Proving the ground-state spin of a complete bipartite graph of 3 and 5 sites as the repulsion varies

The eight sites have one orbital each, and the 15 bonds are 3–4, 1–4, 1–5, 1–6, 1–7, 1–8, 2–4, 2–5, 2–6, 2–7, 2–8, 3–5, 3–6, 3–7 and 3–8. The Hamiltonian is H = −t Σ hᵢⱼ + U Σ nᵢ↑nᵢ↓, where hᵢⱼ = Σσ (c†ᵢσ cⱼσ + h.c.) hops along a bond. Here t = 1, so energies are in units of t.

E(S) is the finite model's lowest energy with six electrons and total spin S. Which spin is lowest at each point of 1 ≤ U ≤ 12?

Lower bounds are rounded down, intervals where the spin is proved are rounded inwards, and those that contain a crossing outwards. Percentages come from the printed intervals.

The one-electron levels are ±3.873 and 0 (six times), so six free electrons leave an open shell, with four in the six orbitals at 0. Values on a grid prove nothing in between, but each E is a minimum of functions linear in U, and so is concave. It therefore lies above the chord through any two lower bounds, between their points, and below the straight line ⟨H(U)⟩ of any one trial state, whose slope is that state's number of doubly occupied sites. The lower bounds below come from verified Cholesky factorizations (the numbers of multiplets are 1176 for S = 0, 1512 for S = 1 and 420 for S = 2; 10 s in all), and the lines from the lowest state at each point, rounded upwards.

U | E(0) ≥ | line above E(0) | E(1) ≥ | line above E(1) | E(2) ≥ | line above E(2) | other spins ≥
1 | −7.2194 | −7.6796 + 0.4604U | −7.2136 | −7.6828 + 0.4693U | −7.2438 | −7.7148 + 0.4711U | −3.8730
2 | −6.8131 | −7.5281 + 0.3576U | −6.7990 | −7.527 + 0.3641U | −6.8034 | −7.6236 + 0.4102U | −3.8730
3 | −6.4953 | −7.3403 + 0.2817U | −6.4778 | −7.3242 + 0.2822U | −6.4222 | −7.4813 + 0.3531U | −3.8730
4 | −6.2432 | −7.1436 + 0.2252U | −6.2280 | −7.1092 + 0.2204U | −6.0954 | −7.3018 + 0.3017U | −3.8730
5 | −6.0404 | −6.9526 + 0.1825U | −6.0319 | −6.9027 + 0.1742U | −5.8604 | −6.8356 + 0.1951U | −3.8730
5.5 | −5.9536 | −6.8616 + 0.1652U | −5.9496 | −6.806 + 0.1558U | −5.7687 | −6.7167 + 0.1724U | −3.8730
6 | −5.8750 | −6.7742 + 0.1499U | −5.8758 | −6.7144 + 0.1398U | −5.6875 | −6.6042 + 0.1529U | −3.8730
6.5 | −5.8034 | −6.6907 + 0.1366U | −5.8094 | −6.628 + 0.126U | −5.6154 | −6.4988 + 0.136U | −3.8730
8 | −5.6237 | −6.4636 + 0.105U | −5.6459 | −6.3993 + 0.0942U | −5.4421 | −6.2253 + 0.098U | −3.8730
12 | −5.3102 | −6.009 + 0.0583U | −5.3714 | −5.9686 + 0.0498U | −5.1672 | −5.7416 + 0.0479U | −3.8730

The lines above E(1) from U = 6.5 and 8 meet at U ≈ 7.192, at a height of −5.7218. The nearest rival chord, under E(0), is at −5.7205 there and clears both ends too, so S = 1 on that whole interval. Between U = 1 and 2, the chord under E(0) minus the line −7.7148 + 0.4711U above E(2) goes from 0.0243 to −0.0405, which gives S = 2 from 1 up to 1.37. Between U = 3 and 2, the chord under E(1) minus the line −7.3403 + 0.2817U above E(0) goes from 0.0174 to −0.0221, which gives S = 0 from 3 down to 2.56. Between U = 12 and 8, the chord under E(0) minus the line −5.9686 + 0.0498U above E(1) goes from 0.0608 to −0.0535, which gives S = 1 from 12 down to 9.88. The points were chosen one at a time, each near the middle of a long stretch that was still open. Using every interval's chords and the lines from its two ends, they decide this much:

point added | proved | share of the range left open
1 and 12 | S = 2 on (1, 1.08); S = 1 on (11.51, 12) | 95%
8 | S = 2 on (1, 1.09); S = 1 on (7.84, 9.39) and (9.88, 12) | 66%
4 | S = 2 on (1, 1.16); S = 0 on (3.86, 4.18); S = 1 on (7.64, 9.39) and (9.88, 12) | 60%
6 | S = 2 on (1, 1.16); S = 0 on (3.86, 4.3); S = 1 on (5.99, 6.04), (7.31, 9.39) and (9.88, 12) | 56%
2 | S = 2 on (1, 1.37); S = 0 on (1.89, 2.19) and (3.76, 4.3); S = 1 on (5.99, 6.04), (7.31, 9.39) and (9.88, 12) | 50%
5 | S = 2 on (1, 1.37); S = 0 on (1.89, 2.19) and (3.76, 5.31); S = 1 on (5.98, 6.04), (7.31, 9.39) and (9.88, 12) | 41%
3 | S = 2 on (1, 1.37); S = 0 on (1.89, 2.38) and (2.56, 5.31); S = 1 on (5.98, 6.04), (7.31, 9.39) and (9.88, 12) | 28%
6.5 | S = 2 on (1, 1.37); S = 0 on (1.89, 2.38) and (2.56, 5.31); S = 1 on (5.98, 9.39) and (9.88, 12) | 17%
5.5 | S = 2 on (1, 1.37); S = 0 on (1.89, 2.38) and (2.56, 5.69); S = 1 on (5.97, 9.39) and (9.88, 12) | 13%

The quintet and the singlet cross somewhere in 1.37 ≤ U ≤ 1.89. At U = 2 their lines' slopes are 0.4102 and 0.3576, so raising U favours the singlet. The singlet and the triplet cross somewhere in 5.69 ≤ U ≤ 5.97. At U = 6 their lines' slopes are 0.1499 and 0.1398, so raising U favours the triplet.